Temple's bound for the bare nuclei of H₂S with one electron, SH₂¹⁷⁺

Nuclei 1–3, of charges 1, 16, 1, are fixed in the xy plane with R₁₂ = 2.5, R₂₃ = 2.5 and an angle of 92° at 2, which the x axis bisects. An electron in ℝ³, at distances r₁, r₂, r₃ from them, has H = −½Δ − 1/r₁ − 16/r₂ − 1/r₃ in atomic units. We enclose its ground energy E from a trial function's mean ⟨H⟩ and variance σ².

Bounds are rounded outwards (lower ones down, upper ones up), and gaps come from the printed numbers. Each basis's ⟨H⟩ and Eckart's numerator are rounded up, and ρ and Eckart's denominator down.

The point group C₂v makes the sites within {1,3} equivalent. The distances, which the sums use unrounded, are
site | to 1 | to 2 | to 3 | others' charge/distance, summed | ⟨H⟩ in its 1s orbital
1 | 0 | 2.5 | 3.60 | 6.68 | −7.03
2 | 2.5 | 0 | 2.5 | 0.800 | −129

The ground state has no node, so the group leaves it unchanged, and all trial functions below are invariant too. If ρ is at most the next level of that symmetry, then ⟨(H−E)(H−ρ)⟩ ≥ 0, so E ≥ ⟨H⟩ − σ²/(ρ − ⟨H⟩) once ⟨H⟩ < ρ. Birman–Schwinger with N Sturmian shells on each of the 3 sites and a bounded tail certifies these floors under the first three such levels:
N | lowest | second | third | time
2 | −139 | −37.6 | −37.6 | 10 ms
4 | −135 | −35.3 | −35.3 | 10 ms
6 | −133 | −34.4 | −34.4 | 20 ms
8 | −132 | −33.9 | −33.9 | 50 ms
12 | −131 | −33.4 | −33.3 | 0.3 s
17 | −129.8 | −33.13 | −32.98 | 3.5 s
So take ρ = −33.2.

As a first trial function u, add up
3e^(−25r₂²) + 10e^(−120r₂²) + 8e^(−800r₂²).
With T = −½Δ and V = T − H, normalized u has ⟨T⟩ = 116.0, ⟨V⟩ = 243.3, ‖Tu‖² = 53281, 2⟨Tu,Vu⟩ = 137561 and ⟨V²⟩ = 114382. So ⟨H⟩ is in [−127.4, −127.3] and σ² = ‖Hu‖² − ⟨H⟩² ≈ 53281 − 137561 + 114382 − 16223, from unrounded integrals, is at most 13879, which gives E ≥ −127.4 − 13879/94.1 ≥ −275.

Now give each site Gaussians with exponents 6×2.5ʲ, j = 0–31 for s, 1–10 for p, 1–6 for d and 2–4 for f, and keep their combinations of that symmetry; the interval integrals take 0.9 s. Temple uses the Ritz vector, and Lehmann's bound is Temple's maximized over the basis, which grows in j or in angular momentum, whichever gives the smaller σ². The split is the percentage of σ² within 0.008 of a site, from 0.008 to 0.08, and beyond 0.08 (uncertified).
basis | size | ⟨H⟩ | σ² ≤ | split | Temple | Lehmann | its gap/(−E)
s, j≤3 | 8 | −117.0 | 16398 | 41/52/7 | −313 | −134 | 13%
s, j≤6 | 14 | −128.45 | 12055 | 88/12/<1 | −255.1 | −133.1 | 3.6%
s, j≤10 | 22 | −128.79 | 2410 | 100/<1/<1 | −154.1 | −132.6 | 3.0%
s, j≤15 | 32 | −128.79 | 253 | 100/<1/<1 | −131.5 | −130.5 | 1.3%
s, j≤20 | 42 | −128.799 | 25.9 | 99/<1/1 | −129.07 | −129.06 | 0.20%
s, j≤25 | 52 | −128.7997 | 2.79 | 93/1/6 | −128.829 | −128.829 | 0.023%
s, j≤31 | 64 | −128.79978 | 0.366 | 48/9/43 | −128.8037 | −128.8035 | 0.0029%
sp, j≤31 | 94 | −128.79978 | 0.366 | 48/9/43 | −128.8037 | −128.8035 | 0.0029%
spd, j≤31 | 124 | −128.79978 | 0.366 | 48/9/43 | −128.8037 | −128.8035 | 0.0029%
spdf, j≤31 | 142 | −128.79978 | 0.366 | 48/9/43 | −128.8037 | −128.8035 | 0.0029%
In the last row Temple's bound is 0.366/95.6 ≈ 0.0038 under ⟨H⟩, and beats the Sturmian floor −129.8.

Raising the top exponent from 5.6×10⁶ to 5.5×10⁸ divides σ² by 9.8 and lifts Temple's bound by 2.4, while the unrounded ⟨H⟩ moves by 2×10⁻⁶. In the row s, j≤3, Lehmann's vector cuts Temple's error, measured from −128.79978, 35-fold although only 13% of it is the wanted state; 87% is the last row's second Ritz state, at −32.7.

Leaving out some of the 142 functions moves the two unrounded bounds as follows:
left out | ⟨H⟩ rises by | Lehmann falls by
j>10 | 0.0016 | 3.7
exponents up to 15 | 0.20 | 0.043
p | 1.7×10⁻⁶ | 3.3×10⁻⁷
d | <10⁻⁸ | <10⁻⁸
f | <10⁻⁸ | <10⁻⁸
those on {1,3} | <10⁻⁸ | <10⁻⁸
those on {2} | 126 | no bound is left

With ρ = −37.6 from N = 2, Temple's last gap would be 0.0040 in place of 0.0038. Lehmann's method can't use the third floor, −33.0, as the second Ritz value, −32.67, isn't clearly under it. By Eckart's inequality, at most (⟨H⟩ − E)/(ρ − E) ≤ 0.0038/95.6 ≤ 4.0×10⁻⁵ of the last Ritz vector's squared norm lies outside the true state. Altogether −128.8035 ≤ E ≤ −128.79978.